Casimir bounds for spins 1/2 on a hexagonal prism

All 12 sites have spin s = 1/2. H = Σ J Sᵢ·Sⱼ over 18 bonds:
J = 3 on 1–2, 1–6, 2–3, 3–4, 4–5, 5–6, 7–8, 7–12, 8–9, 9–10, 10–11, 11–12
J = 2 on 1–7, 2–8, 3–9, 4–10, 5–11, 6–12
Bound E₀, the lowest of its 4096 energies, by splitting H into solvable pieces.

Bounds are rounded outwards (lower ones down, upper ones up). Gaps, the slack and its shares come from the printed numbers.

If H is a sum of pieces, E₀ is at least the sum of their lowest eigenvalues. S(A) sums the spins on the sites A, so S(A)² = Σ s(s+1) + 2Σ Sᵢ·Sⱼ. Two such spins of sizes a and b, coupled to c (written a ⊗ b → c), have S(A)·S(B) = [c(c+1) − a(a+1) − b(b+1)]/2. Images are under the 24 symmetries generated by (2 6)(3 5)(8 12)(9 11), (1 2 3 4 5 6)(7 8 9 10 11 12) and (1 7)(2 8)(3 9)(4 10)(5 11)(6 12).

Minimizing each bond, E₀ ≥ −12×3×(1/2)×(1/2 + 1) − 6×2×(1/2)×(1/2 + 1) = −36. That would need S₁·S(2,6,7) = −3×0.75 = −2.25, below its minimum −1.25.

A star is a site with some of its neighbours. A linear program shares the couplings among stars:
  S₁·S(2,6,7) ≥ −(1/2)×(3/2 + 1) = −1.25 [12 images]
  0.5 S₁·S(2,6) ≥ −0.5×(1/2)×(1 + 1) = −0.5 [12 images]
Pairs in several pieces get their full J: 2×1 + 2×0.5 = 3 on 1–2; 2×1 = 2 on 1–7 (and pairs equivalent by symmetry). So E₀ ≥ −12×1.25 − 12×0.5 = −21. Bicliques such as S(1,8)·S(2,7) gain nothing.

Any state's mean energy bounds E₀ from above. A collinear state with 2, 4, 6, 7, 9, 11 down satisfies every bond and gives −12×0.75 − 6×0.5 = −12. In a coupled state Sᵢ acts as gᵢS(A) (projection theorem), with g = 1 at first. Joining A to B adds the energy K times the product S(A)·S(B), where K = Σ J gᵢgⱼ over the bonds between them:
  Align S(2,4,9) to 3/2: g = 1/3.
  Align S(5,10,12) to 3/2: g = 1/3.
  S(2,4,9) with S₃, 3/2 ⊗ 1/2 → 1: product (2 − 3.75 − 0.75)/2 = −1.25, K = 2×3×(1/3) + 2×(1/3) = 8/3, energy −10/3; g scales by (3.75 − 1.25)/2 = 5/4 and −1/4.
  S(2,3,4,9) with S₇, 1 ⊗ 1/2 → 3/2: product (3.75 − 2 − 0.75)/2 = 0.5, K = 0, energy 0; g scales by (2 + 0.5)/3.75 = 2/3 and 1/3.
  S(5,10,12) with S₁₁, 3/2 ⊗ 1/2 → 1: product (2 − 3.75 − 0.75)/2 = −1.25, K = 2×(1/3) + 2×3×(1/3) = 8/3, energy −10/3; g scales by (3.75 − 1.25)/2 = 5/4 and −1/4.
  S₁ with S(5,10,11,12), 1/2 ⊗ 1 → 3/2: product (3.75 − 0.75 − 2)/2 = 0.5, K = 0, energy 0; g scales by (0.75 + 0.5)/3.75 = 1/3 and 2/3.
  S(1,5,10,11,12) with S₆, 3/2 ⊗ 1/2 → 1: product (2 − 3.75 − 0.75)/2 = −1.25, K = 3×(1/3) + 3×(5/18) + 2×(5/18) = 43/18, energy −215/72; g scales by (3.75 − 1.25)/2 = 5/4 and −1/4.
  S(2,3,4,7,9) with S₈, 3/2 ⊗ 1/2 → 1: product (2 − 3.75 − 0.75)/2 = −1.25, K = 2×(5/18) + 3×(1/3) + 3×(5/18) = 43/18, energy −215/72; g scales by (3.75 − 1.25)/2 = 5/4 and −1/4.
  S(1,5,6,10,11,12) with S(2,3,4,7,8,9), 1 ⊗ 1 → 0: product (0 − 2 − 2)/2 = −2, K = 2×3×(25/72)×(5/12) + 2×(5/12)×(5/12) + 2×3×(25/72)×(25/72) + 2×(25/72)×(25/72) = 2825/1296, energy −2825/648.
So E₀ ≤ −2×10/3 − 2×215/72 − 2825/648 < −16.998, with S = 0.

method | certified E₀ | relative gap to −18.780
18 bonds | ≥ −36.000 | 92%
+ 48 stars | ≥ −21.000 | 12%
+ 6 bicliques | ≥ −21.000 | 12%
+ mixtures of S(A)², S(B)², S(A)·S(B) on pairs, ≤ 6 connected sites, stars or bicliques (<0.1 s) | ≥ −21.000 | 12%
SDP, ⟨O†O⟩ ≥ 0 for O linear in the spins (7 moments, <0.1 s) | ≥ −36.001 | 92%
SDP, O quadratic (97 moments, 0.1 s) | ≥ −18.947 | 0.89%
collinear | ≤ −12.000 | 36%
coupled | ≤ −16.998 | 9.5%
diagonalization (blocks ≤ 297, <0.1 s) | −18.781 to −18.780 | 0

Uncertified ⟨Sᵢ·Sⱼ⟩, averaged over images, in the ground state (coupled state in brackets): −0.417 (−0.355) on 1–2, −0.316 (−0.353) on 1–7. The last split's slack, −18.78 + 21 = 2.22, divides among its pieces by how far their means in that state (from unrounded correlations) exceed their minima:
piece | mean | minimum | share with images
S₁·S(2,6,7) | −1.1485 | −1.25 | 55%
0.5 S₁·S(2,6) | −0.4165 | −0.5 | 45%

Diagonalization finds S = 0 for the ground state. It puts other total spins, led by 1, above −17.206, so at least 1.574 higher.